Sharing the kinetic energy among the terms of the potential 2r + r² + r³ in two dimensions

In the continuum in two dimensions, H = −∇² + V(r) (ħ = 1, mass ½), with V(r) = 2r + r² + r³. Bound the lowest level E for |m| = 1, |m| = 2 and |m| = 4 by splitting H into three one-term problems. Errors, in brackets, are relative to the kinetic energy.

Bounds are rounded outwards (lower ones down, upper ones up), and the scaled levels ε are rounded down. Errors come from the printed numbers.

Give each term a share x of T = −∇². The lowest level of a sum is at least the sum of the lowest levels, which by scaling are 2^(2/3) x^(1/3) ε for 2r, √x ε for r² and x^(3/5) ε for r³. Each ε is the level for coefficients of unit size. It depends on λ, where the centrifugal term is (λ² − ¼)/r². For r², ε = 2 + 2λ. Validated node counts bound ε from below in the other cases. The best shares make ⟨T⟩ equal in the pieces' own ground states. Next, λ²/r² can have its own shares y, so that a piece's kinetic part is proportional to x(−d²/dr² − 1/(4r²)) + yλ²/r², and its own λ is λ√(y/x). The best y make the pieces agree on ⟨1/r²⟩ too. Moments are uncertified, as is a piece's slack, which is its energy in the true state minus its lowest level. Errors are measured from the middle of the true level's interval.

For |m| = 1, λ = 1, and the true level has 8.04842 < E < 8.04843, ⟨T⟩ ≈ 3.85 and ⟨1/r²⟩ ≈ 1.91. With ε = 2.87209, 4 and 4.78991, equal shares give 3.161 + 2.309 + 2.478, or E ≥ 7.94 (2.8%), and ⟨T⟩ ≈ 3.16, 3.46 and 4.46. Shares 0.248, 0.27 and 0.482 give 2.8644 + 2.0785 + 3.0914, or E ≥ 8.034 (0.37%), with ⟨T⟩ ≈ 3.85, 3.85 and 3.85, and ⟨1/r²⟩ ≈ 2.05, 1.92 and 1.84. With both kinds of share:
term | x | y | own λ | ε | level | ⟨1/r²⟩ | share of slack
2r | 0.21 | 0.284 | 1.1629 | 3.03569 | 2.86429 | 1.91 | 61%
r² | 0.27 | 0.272 | 1.0037 | 4.00739 | 2.08230 | 1.92 | 4%
r³ | 0.52 | 0.444 | 0.92404 | 4.58213 | 3.09506 | 1.92 | 35%
This sums to E ≥ 8.0416 (0.18%), so y removes 53% of the error. The radial function r exp(−½(r/b)²) has ⟨H⟩ ≈ 2/b² + 2.65868b + 2b² + 3.32335b³. At b = 0.72 that is 3.858025 + 1.914250 + 1.036800 + 1.240434, so E ≤ 8.0496 (0.031%).

For |m| = 2, λ = 2, and the true level has 11.901444 < E < 11.901445, ⟨T⟩ ≈ 5.88 and ⟨1/r²⟩ ≈ 0.971. With ε = 3.8175, 6 and 7.64711, equal shares give 4.202 + 3.464 + 3.956, or E ≥ 11.62 (4.8%), and ⟨T⟩ ≈ 4.20, 5.20 and 7.12. Shares 0.201, 0.26 and 0.539 give 3.5497 + 3.0594 + 5.2778, or E ≥ 11.886 (0.26%), with ⟨T⟩ ≈ 5.89, 5.88 and 5.88, and ⟨1/r²⟩ ≈ 1.02, 0.981 and 0.947. With both kinds of share:
term | x | y | own λ | ε | level | ⟨1/r²⟩
2r | 0.16 | 0.223 | 2.3611 | 4.13083 | 3.55984 | 0.971
r² | 0.25 | 0.265 | 2.0591 | 6.11825 | 3.05913 | 0.971
r³ | 0.59 | 0.512 | 1.8631 | 7.24381 | 5.27811 | 0.972
This sums to E ≥ 11.8970 (0.076%), so y removes 71% of the error. The radial function r² exp(−½(r/b)^2.1) has ⟨H⟩ ≈ 3.338697/b² + 3.1566384b + 2.69747b² + 4.93576557b³. At b = 0.753 that is 5.888261 + 2.376949 + 1.529490 + 2.107363, so E ≤ 11.90207 (0.011%).

For |m| = 4, λ = 4, and the true level has 19.816498 < E < 19.816499, ⟨T⟩ ≈ 10.2 and ⟨1/r²⟩ ≈ 0.504. With ε = 5.42902, 10 and 13.8888, equal shares give 5.975 + 5.774 + 7.184, or E ≥ 18.93 (8.7%), and ⟨T⟩ ≈ 5.98, 8.66 and 12.9. Shares 0.15, 0.242 and 0.608 give 4.5790 + 4.9193 + 10.3040, or E ≥ 19.802 (0.14%), with ⟨T⟩ ≈ 10.2, 10.2 and 10.2, and ⟨1/r²⟩ ≈ 0.522, 0.508 and 0.498. With both kinds of share:
term | x | y | own λ | ε | level | ⟨1/r²⟩
2r | 0.11 | 0.161 | 4.8392 | 6.0359 | 4.590848 | 0.503
r² | 0.22 | 0.246 | 4.2298 | 10.4595 | 4.905940 | 0.504
r³ | 0.67 | 0.593 | 3.7631 | 13.1195 | 10.317208 | 0.504
This sums to E ≥ 19.8139 (0.025%), so y removes 82% of the error. The radial function r⁴ exp(−½(r/b)^2.1) has ⟨H⟩ ≈ 5.6835986/b² + 4.096473b + 4.400512b² + 9.873736b³. At b = 0.747 that is 10.185496 + 3.060065 + 2.455525 + 4.115696, so E ≤ 19.81679 (0.0029%).